The Be–Cl spin correlation in BeCl⁻ from density matrices under an energy cap

BeCl⁻ has a bond of 1.95 Å, with z pointing from Be to Cl. Ĥ is the Coulomb Hamiltonian of 10 electrons (12 more are frozen) in 8 orbitals: 5σ² 6σ² 2π⁴ 7σ² of Hartree–Fock (RHF) in aug-cc-pVDZ, and the 3 virtual combinations closest to the ANO-RCC-MB space. Its rounded integrals define a finite-basis problem, not the continuum one. Energies are in mEh, with totals counted from E(RHF) = −474.183 Eh. The Fock levels are 5σ −885 (87% on Cl), 6σ −346 (88% on Cl), 2π −281 (96% on Cl), 7σ −46 (97% on Be), 3π 319 (96% on Be) and 8σ 507 (78% on Be). Percentages are uncertified weights of orbitals on atoms and, below, of vectors in excitations i → a of the RHF determinant (only the largest are listed).

ψ is the lowest of 328 ¹A₁ states (in C₂v), and A is the Be–Cl spin correlation, the scalar product of the valence spins on the two atoms. Operators are projected on these states. Atomic orbitals are the valence ANO-RCC-MB functions, projected on the active orbitals and Löwdin-orthogonalized. Enclose ⟨A⟩ in ψ by semidefinite programs over the 352 elements of the one- and two-electron density matrices, given the electron number N, the spin S and an upper bound U on the energy. Bounds are rounded outwards. Widths are taken from the printed bounds; other table entries, intermediate steps and diagnostics use unrounded values.

On the ¹A₁ states, verified factorizations give A₋ = −3.75 ≤ A ≤ A₊ = 0. Every state has ⟨O†O⟩ ≥ 0 for O ~ aa (D), a†a† (Q) and a†a (G), and ⟨O†O + OO†⟩ ≥ 0 for aaa (T1) and a†aa (T2). For O ~ a†a that keep its spin and spatial symmetry, the eigenstate ψ also obeys 8 Brillouin equations ⟨[Ĥ, O]⟩ = 0 (B) and, being the lowest, stability, ⟨[O†, [Ĥ, O]]⟩ ≥ 0 (St). So ⟨A⟩ lies between the extremes of A over all density matrices that pass these tests and have ⟨Ĥ⟩ ≤ U; no gap is needed. With U = −28.96, from full CI, verified dual solutions give these intervals, whose widths are in units of 0.0504, the distance from RHF's −0.3815 to the uncertified true −0.4319:
conditions | largest block | seconds | energy ≥ | ⟨A⟩ | width
D and occupations ≤ 2 | 16 | 0.19 | −2870 | [−9.16, 7.51] | 330
DQ | 16 | 0.27 | −74 | [−1.10, −0.30] | 16
DQG | 24 | 0.69 | −31.0 | [−0.51, −0.38] | 2.6
DQG + B | 24 | 0.65 | −31.0 | [−0.482, −0.402] | 1.6
DQG + T1 + T2 | 160 | 22 | −29.005 | [−0.441, −0.423] | 0.36
DQG + T1 + T2 + B | 160 | 21 | −29.005 | [−0.4372, −0.4272] | 0.20

B removes 38% of the DQG width. It cannot raise the energy bound, since the relaxed set is closed under orbital rotations. T1 and T2 take the distance from that bound to U from 2.04 to 0.045, for which a square-root law predicts a width of 0.13×√(0.045/2.04) ≈ 0.019; it is 0.018. Keeping occupations between 0 and 2, DQG + B gives [−0.51, −0.37] without D, [−0.65, −0.38] without Q and [−1.01, −0.33] without G.

On states of this N and S, with the squares O†O sorted by O's spin, the DQG certificates read, with rounded multipliers, A + 0.51 ⪰ 0.0162(U − Ĥ) + squares, whose mean in ψ includes 52% from singlet G, 19% from singlet Q and 17% from triplet G; and −0.38 − A ⪰ 0.0138(U − Ĥ) + squares, whose mean in ψ includes 50% from singlet G, 19% from triplet G and 13% from singlet Q. DQG's extreme one-electron density matrices (uncertified) differ most in:
element | at the minimum | in ψ | at the maximum
2π–3π | 0.077 | 0.027 | −0.015
6σ–8σ | 0.029 | 0.013 | −0.007
5σ–8σ | 0.015 | 0.003 | −0.013
8σ | 0.020 | 0.013 | 0.011
The minimum has |⟨[Ĥ, O]⟩| = 44 for the rotation of 2π into 3π, and a violated doublet T2 condition, led by a†(7σ) a(7σ) a(3π). The maximum has |⟨[Ĥ, O]⟩| = 39 for the rotation of 2π into 3π, and a violated doublet T2 condition, led by a†(7σ) a(7σ) a(3π).

Looser caps give these intervals, beside the extremes over genuine states under the same cap:
cap U | all ¹A₁ states (uncertified) | DQG | DQG + B | DQG + B + St
none | – | [−4.51, A₊] | [−4.50, A₊] | [−4.49, A₊]
0 (RHF) | [−0.68, −0.25] | [−0.72, −0.24] | [−0.61, −0.30] | [−0.61, −0.31]
−28.0 (CISD) | [−0.472, −0.394] | [−0.52, −0.37] | [−0.490, −0.394] | [−0.490, −0.394]
−28.96 (full CI) | [−0.4361, −0.4277] | [−0.51, −0.38] | [−0.482, −0.402] | [−0.482, −0.402]

Under the RHF cap, DQG + B gives a narrower interval than perfect knowledge of which density matrices belong to states would. The RHF value, −0.38148, is first excluded by DQG + B, and DQG + T1 + T2 + B proves that correlation in this space lowers ⟨A⟩ by 0.0457 to 0.0558. ⟨A⟩ is negative, as DQ is the first to prove.